The hyperfine ground state of a colour centre with 13 nuclei

A spin 3/2, S₁, has H = Σ A S₁·I (model values, MHz) with 1 × ¹⁴N (I = 1, A = 40), 1 × ¹³C (I = 1/2, A = 30), 2 × ¹³C (I = 1/2, A = 24), 6 × ¹³C (I = 1/2, A = 12) and 3 × ¹³C (I = 1/2, A = 6). Bound the lowest energy E₀.

Bounds are rounded outwards (lower ones down, upper ones up), term by term in the sums for δ. Errors come from the printed bounds.

E₀ is at least the sum of the minima of H's parts, and for spins a ≤ b a dot product lies between −a(b+1) and ab. Nucleus by nucleus, E₀ ≥ −40×1×(3/2 + 1) − 30×(1/2)×(3/2 + 1) − 2×24×(1/2)×(3/2 + 1) − 6×12×(1/2)×(3/2 + 1) − 3×6×(1/2)×(3/2 + 1) = −310.

Call the groups' total spins S₂ to S₆. A star of bonds has no sign problem, so by Perron–Frobenius the ground state has each at its largest size, K = 1 for S₂, 1/2 for S₃, 2×1/2 = 1 for S₄, 6×1/2 = 3 for S₅ and 3×1/2 = 3/2 for S₆. Lieb–Mattis gives its total spin, S = |1 + 1/2 + 1 + 3 + 3/2 − 3/2| = 11/2. The collinear state gives E₀ ≤ −(3/2)×(40×1 + 30×1/2 + 24×1 + 12×3 + 6×3/2) = −186, and group by group E₀ ≥ −40×1×(3/2 + 1) − 30×(1/2)×(3/2 + 1) − 24×1×(3/2 + 1) − 12×(3/2)×(3 + 1) − 6×(3/2)×(3/2 + 1) = −292.

Slice the couplings into nested layers, each with one coupling to a sum of spins S(…):
  10 S₁·S₂ ≥ −10×1×(3/2 + 1) = −25
  6 S₁·S(2,3) ≥ −6×(3/2)×(3/2 + 1) = −22.5
  12 S₁·S(2,3,4) ≥ −12×(3/2)×(5/2 + 1) = −63
  6 S₁·S(2,3,4,5) ≥ −6×(3/2)×(11/2 + 1) = −58.5
  6 S₁·S(2…6) ≥ −6×(3/2)×(7 + 1) = −72
So E₀ ≥ −241.

Split S₁ into 3 spins 1/2, and minimize each alone. For spin 1/2 and A > 0 the ground state has every group up and the central spin down, mixed with single flip-flops. Its energy is −ΣAK/2 − δ, where the secular equation reads δ = Σ A²K/(2ΣAK + 2δ − A). Here 2ΣAK = 248 and A²K = 40²×1 = 1600, 30²×1/2 = 450, 24²×1 = 576, 12²×3 = 432, 6²×3/2 = 54. The right side falls with δ, so upper and lower bounds alternate, starting from half the largest A:
  δ ≤ 20 gives δ ≥ 1600/248 + 450/258 + 576/264 + 432/276 + 54/282 ≥ 6.45 + 1.74 + 2.18 + 1.56 + 0.19 = 12.12
  δ ≥ 12.12 gives δ ≤ 1600/232.24 + 450/242.24 + 576/248.24 + 432/260.24 + 54/266.24 ≤ 6.89 + 1.86 + 2.33 + 1.67 + 0.21 = 12.96
  δ ≤ 12.96 gives δ ≥ 1600/233.92 + 450/243.92 + 576/249.92 + 432/261.92 + 54/267.92 ≥ 6.839 + 1.844 + 2.304 + 1.649 + 0.201 = 12.837
  δ ≥ 12.837 gives δ ≤ 1600/233.674 + 450/243.674 + 576/249.674 + 432/261.674 + 54/267.674 ≤ 6.848 + 1.847 + 2.308 + 1.651 + 0.202 = 12.856
So E₀ ≥ −3×(248/4 + 12.856) = −224.568.

From above, couple spins of sizes a and b to c (a ⊗ b → c), step by step. In a coupled state Sᵢ acts as gᵢS(X) (projection theorem), with g = 1 at first. Joining X to Y adds the energy G times the product S(X)·S(Y), where G = Σ A gᵢgⱼ over the bonds between them:
  Align S(2,3,4,5) to 11/2: g = 1/11 for spin 1/2, 2/11 for spin 1 and 6/11 for spin 3.
  S₁ with S(2,3,4,5), 3/2 ⊗ 11/2 → 4: product (20 − 3.75 − 35.75)/2 = −9.75, G = 40×(2/11) + 30×(1/11) + 24×(2/11) + 12×(6/11) = 230/11, energy −4485/22; g scales by (3.75 − 9.75)/20 = −3/10 and 13/10.
  S(1…5) with S₆, 4 ⊗ 3/2 → 11/2: product (35.75 − 20 − 3.75)/2 = 6, G = 6×(−3/10) = −1.8, energy −10.8.
So E₀ ≤ −4485/22 − 10.8 < −214.66, with S = 11/2.

Diagonalizing 48 states certifies −222.33 ≤ E₀ ≤ −222.32 MHz. Measured from the upper end, and relative to the 36.32 that it gains below the collinear state, the errors are 241% for nuclei, 192% for groups, 51% for layers, 6.2% for δ and 21% for the coupled state. At total Sᶻ = 11/2, ⟨Sᶻ⟩ ≈ −1.183 for S₁, 0.857 for S₂, 0.453 for S₃, 0.935 for S₄, 2.945 for S₅ and 1.493 for S₆.